Temple and Schur bounds for V₄ as a three-armed star

Sites 1, 2, 4 are V³⁺ (s = 1); site 3 is V⁴⁺ (s = 1/2). H = Σ J Sᵢ·Sⱼ over 3 bonds (model values, cm⁻¹):
J = 60 on 1–3
J = 10 on 1–2, 1–4
Bound E(S), the lowest energy of total spin S, and find the ground state's spin.

Bounds are rounded outwards (lower ones down, upper ones up), and the squared elements w and the terms of Schur's sum are rounded up. Errors and differences come from the printed numbers.

With S(…) summing spins, H is H₀ = 60 S₁·S₃ + 10 S(1,3)·S(2,4) plus V = −10 S₂·S₃ − 10 S₃·S₄. If S(1,3) and S(2,4) have spins a and b, H₀ has Kambe's levels ε = 25 a(a+1) − 5 b(b+1) + 5 S(S+1) − 82.5. Piece by piece,
  −10 S₂·S₃ ≥ −10×1×(1/2) = −5
  −10 S₃·S₄ ≥ −10×(1/2)×1 = −5
So V ≥ −5 − 5 = −10.

By Weyl, a sector's nth level is at least its nth ε − 10; ρ is this bound for n = 2. Its first Kambe state has ⟨H⟩ = η ≥ E, where each bond of V adds J × projection factors × the dot product of the groups it joins. V's squared elements w to other states follow from 6j symbols, and only nonzero ones are listed. Temple gives E ≥ η − Σw/(ρ − η) if η < ρ. The Schur complement gives E ≥ L if L < ρ and Σ w/(ε − 10 − L) ≤ η − L.

S = 3/2, 5 multiplets: (a, b) = (1/2, 2) at ε = −75, (1/2, 1) at −55, (3/2, 2) at 0, (3/2, 1) at 20, …
  η = −75 − 10×(1/2)×(−1/3)×(−3/2) − 10×(−1/3)×(1/2)×(−3/2) = −80, and ρ = −65.
  To (3/2, 2) at 0: w = (−10 − 10)²×1/4 = 100
  Temple: E ≥ −80 − 100/15 ≥ −86.67, worse than Weyl's −85.
  Schur: L = −81.41 works, as 100/71.41 ≤ 1.401 ≤ 1.41.

S = 1/2, 4 multiplets: (a, b) = (1/2, 1) at ε = −70, (1/2, 0) at −60, (3/2, 2) at −15, (3/2, 1) at 5.
  η = −70 − 10×(1/2)×(−1/3)×(−1) − 10×(−1/3)×(1/2)×(−1) = −220/3, between −73.334 and −73.333, and ρ = −70.
  To (3/2, 1) at 5: w = (−10 − 10)²×1/18 < 22.23
  Temple: E ≥ −73.334 − 22.23/3.333 ≥ −80.01.
  Schur: L = −73.66 works, as 22.23/68.66 ≤ 0.324 ≤ 0.326.

Diagonalization certifies −81.09773 ≤ E(3/2) ≤ −81.09772. Errors from that upper end, relative to η − E ≈ −80 + 81.09772 = 1.09772, with Schur and Ritz keeping the lowest Kambe states exactly:
  Weyl: ≥ −85 (355%)
  Temple: ≥ −86.67 (508%)
  1 to 2 states: ≥ −81.41 (28%), ≤ −80 (100%)
  3 states: ≥ −81.09773 (<0.01%), ≤ −81.09772 (<0.01%)
Second-order perturbation theory, −80 − 100/75 ≈ −81.33, is too low by 21% of η − E.

For other spins Weyl gives E(5/2) ≥ −60 from (1/2, 2), E(7/2) ≥ 50 from (3/2, 2). So S = 3/2 is lowest, by between −73.66 + 81.09772 = 7.43772 and −73.333 + 81.09773 = 7.76473 cm⁻¹.